The critical coupling of a finite-range well in two dimensions

A particle in two dimensions has H = p² − λv, with ħ = 1, v = (1 − r²)² for r < 1 and v = 0 beyond. Enclose the coupling λ₁ above which it has a negative level with angular momentum ℓ = 1.

Bounds are rounded outwards (lower ones down, upper ones up), and β is rounded up. Gaps and percentages come from the rounded numbers as printed.

Writing ψ = re^(iθ)f(r) makes f a radial function in 4 dimensions, with ∇²f = f″ + 3f′/r and weight r³. At zero energy f ∝ 1/r² outside, so f′(1) = −2f(1). Let G invert f ↦ −∇²f; here Grⁿ = ((n + 4)/2 − rⁿ⁺²)/((n + 2)(n + 4)). Then 1/λ₁ is the top eigenvalue of the positive Birman–Schwinger operator K = Gv. The trace of K is (Gv)(0) = 1/4 − 1/4 + 1/12 = 1/12, so λ₁ ≥ 12.

For f > 0 and g = Kf, −∇²g = vf, so Barta's inequality and the Rayleigh quotient of g give inf f/g ≤ λ₁ ≤ ∫vfg/∫vg². Integrals use ∫rⁿ = 1/(n + 4) with the weight.

With f = 1, vf = 1 − 2r² + r⁴ and g = (1/48)h, where h = 4 − 6r² + 4r⁴ − r⁶.
  (2 − r²)(2 − 2r² + r⁴)(f/g − 12) = 72r² − 48r⁴ + 12r⁶ = 12r²(r² − 2)² + 24r² ≥ 0
  ∫vfh = 1 − 7/3 + 5/2 − 3/2 + 1/2 − 1/14 = 2/21
  ∫vh² = 4 − 40/3 + 45/2 − 24 + 52/3 − 60/7 + 45/16 − 5/9 + 1/20 = 1187/5040
So λ₁ ≥ 12 and λ₁ ≤ 48·(2/21)/(1187/5040) = 23040/1187 < 19.42.

By the trace, K's other eigenvalues are at most 1/12 − 1187/23040 ≤ 0.032 = β. This f has ∫vf² = 1/4 − 1/3 + 1/8 = 1/24, and Temple's inequality for K gives λ₁ ≥ (∫vfg − β∫vf²)/(∫vg² − β∫vfg) = (1/504 − 0.032·(1/24))/(1187/11612160 − 0.032·(1/504)) > 16.80.

So 16.80 ≤ λ₁ ≤ 19.42, a gap of 14% of λ₁ itself. Numerically (uncertified) λ₁ ≈ 19.055. On the same scale the lower bounds 12.00, 12.00 and 16.80 miss it by 37%, 37% and 12%, and the upper by 1.9%.